Two equal rooms joined by two doors

The hard box 0 < x < 12, 0 < y < 9 has a thin hard wall at x = 6, open for 2 < y < 4 and 5 < y < 6. Bound the lowest levels of the continuum −∇².

Bounds, including those on the lowest level's shift, are rounded outwards (lower ones down, upper ones up). Gaps and the shift come from the printed numbers.

Without the wall, the first levels are 25π²/1296 = 0.1904 and 13π²/324 = 0.396003. With the doors shut, the first is 13π²/324 = 0.396003. At energy E, the mode sin qy with q = mπ/9 has κ = √(q² − E), and with unit value at the wall and zero at both ends, its slope drops there by D = 2κ coth 6κ.

Weinstein's method lowers the levels by relaxing ψ = 0 on the wall to the single condition ∫gψ dy = 0. Take g = 2 on (0, 1.75), 10 on (1.75, 2), 12 on (4, 4.25), 5 on (4.25, 4.75), 9 on (4.75, 5), 10 on (6, 6.25) and 2 on (6.25, 9), so that G = ∫g sin qy dy = [2 + 8 cos(7q/4) − 10 cos(2q) + 12 cos(4q) − 7 cos(17q/4) + 4 cos(19q/4) − 9 cos(5q) + 10 cos(6q) − 8 cos(25q/4) − 2 cos(9q)]/q. At E = 0.356:

m | κ | D | G | G²/D ≤
1 | 0.4838936i | −3.9852 | 14.8089 | −55.02
2 | 0.36247 | 0.7439 | −1.617 | 3.52
3 | 0.8606 | 1.721 | 1.479 | 1.28
4 | 1.2624 | 2.525 | 2.776 | 3.06
5 | 1.640 | 3.280 | 7.198 | 15.80
6 | 2.0076 | 4.015 | 1.070 | 0.29
7 | 2.3695 | 4.739 | −5.030 | 5.34
8 | 2.728 | 5.456 | −5.170 | 4.90
9 | 3.0844 | 6.169 | 5.482 | 4.88
10 | 3.4393 | 6.879 | 1.589 | 0.37

The later terms add at most 14.19, for a total of at most −1.39. A negative total means that the constraint removes the one level below E, so λ₁ ≥ 0.356. From above, let ψ solve −∇²ψ = Eψ in each room. Across the doors it is piecewise linear, with 0 at the ends and 5 at 2.5, 6 at 3, 6 at 3.5 and 4 at 5.5. Its transform is F = [−10 sin(2q) + 8 sin(5q/2) + 2 sin(3q) + 12 sin(7q/2) − 12 sin(4q) − 8 sin(5q) + 16 sin(11q/2) − 8 sin(6q)]/q². At E = 0.368:

m | κ | D | F | F²D ≤
1 | 0.49614i | −5.968 | 9.188 | −503.8
2 | 0.34553 | 0.7133 | 5.645 | 22.8
3 | 0.8536 | 1.707 | −1.222 | 2.6
4 | 1.2576 | 2.515 | −4.261 | 45.7
5 | 1.6365 | 3.273 | −5.456 | 97.5
6 | 2.0046 | 4.009 | −1.185 | 5.7
7 | 2.367 | 4.734 | 5.285 | 132.3
8 | 2.726 | 5.452 | 3.275 | 58.5
9 | 3.0825 | 6.165 | −2.026 | 25.4
10 | 3.4375 | 6.875 | −1.027 | 7.3

The later terms add at most 100.5, for a total of at most −5.5. This has the sign of ∫|∇ψ|² − Eψ², so λ₁ ≤ 0.368. With several functions of each kind the sums become matrices, whose negative eigenvalues count the levels. The first row below starts afresh, with a constant g on each piece of wall and a single hat function in each door, and later rows subdivide these, most finely near the wall's tips. Levels that the first row already fixes to within 0.05% are left out.

functions g, ψ | λ₁ | λ₃ | λ₅ | λ₁'s gap/shift | time
3, 2 | 0.345 to 0.372 | 0.703 to 0.740 | 1.012 to 1.111 | 79% | 0.1 s
12, 8 | 0.3593 to 0.3647 | 0.7272 to 0.7321 | 1.062 to 1.082 | 16% | 0.2 s
23, 16 | 0.3612 to 0.3627 | 0.7292 to 0.7305 | 1.069 to 1.075 | 4.4% | 0.3 s
48, 36 | 0.36187 to 0.36200 | 0.7298 to 0.7300 | 1.071 to 1.072 | 0.38% | 0.8 s

The shift of λ₁ from the shut room is 0.03400 to 0.03414, and the table divides by the first. This shift is also the splitting from the lowest odd state, since that ignores the doors.